Charge transfer with three strictly correlated electrons on 6 sites of a triangular lattice

A finite lattice model has three electrons, at most one per site. Along two unit vectors at 60°, the sites are A (1,0), B (0,2), C (1,2), D (6,0), E (5,1), F (6,1):

  A         D
           E F
  B C

The Coulomb pair energy 100/r is rounded to w = 100, 58, 50, 28, 23, 22, 20, 19, 18 at squared distances r² = 1, 3, 4, 13, 19, 21, 25, 28, 31. For 0 ≤ x ≤ 1 the mean occupations are ρ = A 0.5, B 1 − x, C 0.3, D 0.6, E 0.6, F x. A plan is a mixture of configurations (lists of occupied sites) with these means, and V(x) is the least mean repulsion of any plan.

The pair energies are
   B   C  D   E   F
A 58  50 20  22  18
B    100 19  22  18
C        23  28  22
D           100 100
E               100

Lower bounds. For a potential u on the sites, let c be the least of repulsion minus summed u over the 20 configurations. Averaging over a plan gives V(x) ≥ c + Σ u_i ρ_i(x), a line of slope u_F − u_B. Each u below is optimal at the stated x, and a configuration that attains c is in brackets.
1. At x = 0, u = (0, 49, 45, 39, 44, 36) has c = 97 − 88 = 9 (ABD) and Σuρ = 112.3 − 13x, so V ≥ 121.3 − 13x.
2. At x = 1, u = (1, 0, 8, 161, 163, 159) has c = 142 − 325 = −183 (ADE) and Σuρ = 197.3 + 159x, so V ≥ 14.3 + 159x.
3. Lines 1 and 2 cross at x ≈ 0.62, where u = (1, 0, 8, 56, 58, 54) has c = 90 − 63 = 27 (ACF) and Σuρ = 71.3 + 54x, so V ≥ 98.3 + 54x.
4. Lines 1 and 3 cross at x ≈ 0.34, where u = (5, 4, 0, 44, 49, 41) has c = 97 − 53 = 44 (ABD) and Σuρ = 62.3 + 37x, so V ≥ 106.3 + 37x.
5. Lines 3 and 4 cross at x ≈ 0.47, where u = (5, 4, 0, 48, 50, 46) has c = 94 − 55 = 39 (ABF) and Σuρ = 65.3 + 42x, so V ≥ 104.3 + 42x.

Upper bounds. At both ends, and wherever the highest line changes, a plan attains it:
x = 0: 0.4 ABE + 0.3 BCD + 0.2 BDE + 0.1 ABD costs 0.4·102 + 0.3·142 + 0.2·141 + 0.1·97 = 121.3.
Lines 1 and 4, x = 15/50 = 0.3: 0.5 BDE + 0.3 ACF + 0.1 ABD + 0.1 ABE costs 0.5·141 + 0.3·90 + 0.1·97 + 0.1·102 = 117.4.
Lines 4 and 5, x = 2/5 = 0.4: 0.5 BDE + 0.3 ACF + 0.1 ABF + 0.1 ADE costs 0.5·141 + 0.3·90 + 0.1·94 + 0.1·142 = 121.1.
Lines 5 and 3, x = 6/12 = 0.5: 0.4 BDE + 0.3 ACF + 0.1 ADE + 0.1 AEF + 0.1 BDF costs 0.4·141 + 0.3·90 + 0.1·142 + 0.1·140 + 0.1·137 = 125.3.
Lines 3 and 2, x = 84/105 = 0.8: 0.4 AEF + 0.3 CDF + 0.1 ADE + 0.1 BDE + 0.1 BDF costs 0.4·140 + 0.3·145 + 0.1·142 + 0.1·141 + 0.1·137 = 141.5.
x = 1: 0.4 AEF + 0.3 CDF + 0.2 DEF + 0.1 ADF costs 0.4·140 + 0.3·145 + 0.2·300 + 0.1·138 = 173.3.
Mixing neighbouring plans attains it in between, so V is exact throughout. Its greatest sag below its end-to-end chord is 22, and relative to that the largest gap was 85% with 2 lines, 9.8% with 3 and 1.6% with 4.

At a kink two potentials are optimal, so their difference stops a combination of counts n from fluctuating:
x | slope | in every optimal plan
0.3 | −13 → 37 | n(BC) = 1
0.4 | 37 → 42 | 5n(F) + 4n(D) + n(E) = 5, and also n(DF) = 1
0.5 | 42 → 54 | n(AB) = 1
0.8 | 54 → 159 | n(DEF) = 2
For any bias b between 54 and 159, V(x) − bx is least at x = 0.8.